Anharmonic zero-point energy of CdBr₂

In dimensionless normal coordinates q ∈ ℝ⁴, without rotational and Coriolis terms, model CdBr₂ by H = Σωᵢ(pᵢ² + qᵢ²)/2 + V₃ + V₄ + 0.005Σqᵢ⁶, with pᵢ = −i∂ᵢ. In cm⁻¹, ω₁ = 306 (Cd–Br stretch), ω₂ = 198 (Cd–Br stretch), ω₃ = 63 (bend) and ω₄ = 63 (bend), and

V₃ = −20q₁²q₂ − 4.9q₂³ + 7.4(q₂q₃² + q₂q₄²),
V₄ = 0.31q₁⁴ + 1.2q₁²q₂² − 1.3(q₁²q₃² + q₁²q₄²) + 0.15q₂⁴ − 0.73(q₂²q₃² + q₂²q₄²) − 0.038(q₃⁴ + q₄⁴) − 0.077q₃²q₄².

These are the leading terms, rounded, of a fit to B3LYP/def2-TZVPP gradients, and the sextic wall is added by hand. Bound the lowest eigenvalue E. All claims are about this model, not about experiment.

Bounds, including any figure marked "at least", are rounded outwards (lower ones down, upper ones up), and the threshold for t is rounded up. Widths and percentages come from the printed numbers.

The wall is needed. Without it, the potential along q = t(0, 0, 1, 0) is 31.5t² − 0.038t⁴, negative beyond t = 28.8, so a wave packet moved out there has arbitrarily low energy.

The harmonic ground state has energy 315, plus ¾(0.31 + 0.15 − 0.076) + ¼(1.2 − 2.6 − 1.46 − 0.077) = −0.44625 from V₄ and 0.0375 from the wall. So E ≤ 314.59125. At second order, V₃'s mean slopes lower this by 9.95²/396 = 0.25001, and its three-quantum states by 0.23828 (0.12346 from q₁²q₂). The result, 314.10296, is no bound.

For polynomials Wᵢ(q), ‖(∂ᵢ + Wᵢ)ψ‖² ≥ 0 says that pᵢ² ≥ ∂ᵢWᵢ − Wᵢ². So E ≥ L if the potential plus Σωᵢ(∂ᵢWᵢ − Wᵢ²)/2 − L is a sum of squares. A semidefinite program finds W and Gram matrices of sizes 10, 6, 6, 2, 6, 2, 2 and 1, which are then made exact and checked. The slack is the distance from L to the best upper bound, 314.0962, relative to the 0.495 by which the harmonic state lies above that.

terms in Wᵢ | coefficients | L | slack | time
linear | 5 | 191.9 | 24700% | 200 ms
linear, and qᵢ², qᵢ³ | 10 | 288.5 | 5170% | 100 ms
any quadratic (without qᵢ³) | 12 | 247.6 | 13400% | 200 ms
cubic in qᵢ and one other mode | 28 | 314.035 | 12% | 200 ms
any cubic | 28 | 314.035 | 12% | 200 ms

Ritz's method gives E ≤ 314.335 with up to 2 quanta (15 states), 314.0967 with up to 4 quanta (70 states) and 314.0962 with up to 6 quanta (210 states). Up to 14 quanta change none of these digits.

The last certificate's largest terms are

W₁ ≈ 0.9993q₁ − 0.0486q₁q₂ − 0.0025q₁q₃² − 0.0025q₁q₄² + 0.0015q₁q₂²
W₂ ≈ 0.9996q₂ − 0.0478 − 0.0257q₁² − 0.0247q₂² + 0.0231q₃²
W₃ ≈ 0.9909q₃ + 0.0455q₂q₃ − 0.007q₁²q₃ − 0.0037q₂²q₃ − 0.0017q₃q₄²
W₄ ≈ 0.9909q₄ + 0.0455q₂q₄ − 0.007q₁²q₄ − 0.0037q₂²q₄ − 0.0017q₃²q₄

To first order, −20q₁²q₂ calls for 2·(−20)/810 = −0.049 as the coefficient of q₁q₂ in W₁; the optimum has −0.049. The dual program is a relaxation: it minimizes the energy over moments of q that obey just these inequalities. The next table gives the fall in L when one Wᵢ alone is kept linear, and uncertified moments for linear W / cubic W / the best Ritz state.

mode | loss | ⟨q⟩ | ⟨q²⟩ | ⟨q⁴⟩
1 (306) | 31 | 0 | 0.696 / 0.503 / 0.502 | 71.17 / 0.73 / 0.76
2 (198) | 32 | −0.020 / 0.050 / 0.050 | 0.856 / 0.506 / 0.505 | 42.91 / 0.76 / 0.77
3 (63) | 0.92 | 0 | 1.304 / 0.509 / 0.508 | 99.38 / 0.83 / 0.78
4 (63) | 0.92 | 0 | 1.304 / 0.509 / 0.508 | 99.38 / 0.83 / 0.78

Of the first row's slack, the second row (one-mode terms) removes 79%, and the fourth (those and pairs of modes) 99.950%. For this model of CdBr₂, 314.035 ≤ E ≤ 314.0962, a width of 0.019% of E. The harmonic value 315 is too high by at least 0.90, and the second-order one is too high by at least 0.0067. With the wall raised from 0.005, the same methods give [314.106, 314.175] (width 0.069) at 0.015 and [314.27, 314.45] (width 0.18) at 0.05.

Gaps and ratios use the printed bounds unless stated. Intermediate decimals and uncertified values are each rounded from full precision, but the second-order result uses the printed terms. The final lower bound is the row 'any cubic', and needs its whole certificate, not just the terms printed.